The transverse-field Ising model on a 10-site fragment of the face-centred cubic lattice, at Γ = 1

With Pauli matrices on 10 sites, H = C − Γ Σ Xᵢ and C = Σ J ZᵢZⱼ over 18 bonds:
J = 1 on 1–2, 1–5, 2–3, 2–5, 2–6, 2–7, 3–4, 3–6, 3–7, 3–8, 4–8, 5–6, 5–9, 6–7, 6–9, 7–8, 7–10, 8–10
Bound the lowest energy E₀.

Bounds are rounded outwards (lower ones down, upper ones up), and the values g(b) are rounded down before they are summed. Errors come from the printed bounds.

C is least, −6, in 114 configurations, such as {1,3,5,7,9} down, which frustrates 1–5, 2–6, 3–7, 4–8, 5–9, 8–10. So −6 − 10×1 = −16 ≤ E₀ ≤ −10, the energy with every X = 1. Give each site half of its bonds' energy, of size at most ½Σ|J|. Xᵢ anticommutes with that, so E₀ ≥ −4×√(1² + 1²) − 2×√(1² + 2²) − 4×√(1² + 2.5²) ≥ −20.900. That ignores frustration. Sharing out only 0.15C, and bounding the rest by C's minimum, E₀ ≥ −0.85×6 − 4×√(1² + 0.15²) − 2×√(1² + 0.3²) − 4×√(1² + 0.375²) ≥ −15.505.

No off-diagonal element is positive, so E₀ ≥ min Hψ/ψ over configurations, for any ψ > 0 (Barta). Take ψ = r^(C/2) with r = 0.743. If flipping site i raises C by 2bᵢ, then Hψ/ψ = Σ g(bᵢ) with g(b) = −b/2 − 0.743ᵇ, which is at least −2.727 at b = 5, −2.305 at 4, −1.911 at 3, −1.553 at 2, −1.243 at 1, −1 at 0, −0.846 at −1, −0.812 at −2, −0.938 at −3, −1.282 at −4, −1.917 at −5. The worst configuration at each value of C:
C | configurations | down spins of the worst | Hψ/ψ
−6 | 114 | {1,3,5,7,9} | 4g(3) + 6g(0) ≥ −13.644
−4 | 160 | {4,5,7} | g(5) + g(4) + g(2) + 4g(0) + 3g(−1) ≥ −13.123
−2 | 168 | {1,3,6} | 2g(3) + g(2) + g(1) + 3g(0) + g(−1) + 2g(−2) ≥ −12.088
0 | 224 | {3,5} | g(5) + g(4) + 3g(0) + 2g(−1) + 2g(−2) + g(−3) ≥ −12.286
2 | 142 | {5,8} | 2g(4) + 4g(0) + 4g(−3) ≥ −12.362
4 | 96 | {1,6} | g(5) + g(2) + 2g(0) + g(−1) + 2g(−2) + 2g(−3) + g(−4) ≥ −11.908
6 | 48 | {4,5} | g(4) + g(2) + 2g(0) + 2g(−2) + 3g(−3) + g(−5) ≥ −12.213
8 | 32 | {2} | g(5) + g(0) + 4g(−2) + 3g(−3) + g(−4) ≥ −11.071
10 | 30 | {5} | g(4) + 2g(0) + 2g(−2) + 2g(−3) + g(−4) + 2g(−5) ≥ −12.921
14 | 8 | {1} | g(2) + 4g(−2) + g(−3) + g(−4) + 3g(−5) ≥ −12.772
18 | 2 | {} | 4g(−2) + 2g(−4) + 4g(−5) ≥ −13.48
So Barta's bound is E₀ ≥ −13.644.

The eigenvector certifies −12.64430 ≤ E₀ ≤ −12.64429. It has mean X ≈ 0.84, and weight ≈ 0.50 on the 114 minima of C. Optimized Barta and Rayleigh bounds, with sizes counted after symmetry, and errors from that upper end relative to the 2.64429 that it gains below −10:
  log ψ ∝ C (1 parameter): −13.635 (37%) and −12.593 (1.9%)
  a weight per bond (5 parameters): −13.429 (30%) and −12.602 (1.6%)
  + ZᵢZⱼ at distance 2 (9 parameters): −12.995 (13%) and −12.6386 (0.22%)
  + all ZᵢZⱼ (12 parameters): −12.946 (11%) and −12.6395 (0.18%)
  + any function of each bᵢ (17 parameters): −12.720 (2.9%) and −12.6435 (0.030%)
Minimizing ⟨H⟩ subject only to ⟨O†O⟩ ≥ 0 needs no enumeration. It gives −12.980 (13%; 39 moments, 0.2 s) with O spanned by 1 and single Paulis, −12.980 (13%; 83 moments) with bond ZZ too and −12.6518 (0.28%; 459 moments, 0.5 s) with all bond strings.

The two simple lower bounds at other fields, each retuned, with wC shared out among the sites and the rest bounded by C's minimum:
Γ | w | anticommutation ≥ | r | Barta ≥ | E₀ ≤
0.25 | 0.05 | −8.38 | 0.57 | −7.69 | −7.20
3 | 0.5 | −34.50 | 0.872 | −31.97 | −31.20
10 | 1 | −101.83 | 0.954 | −100.74 | −100.41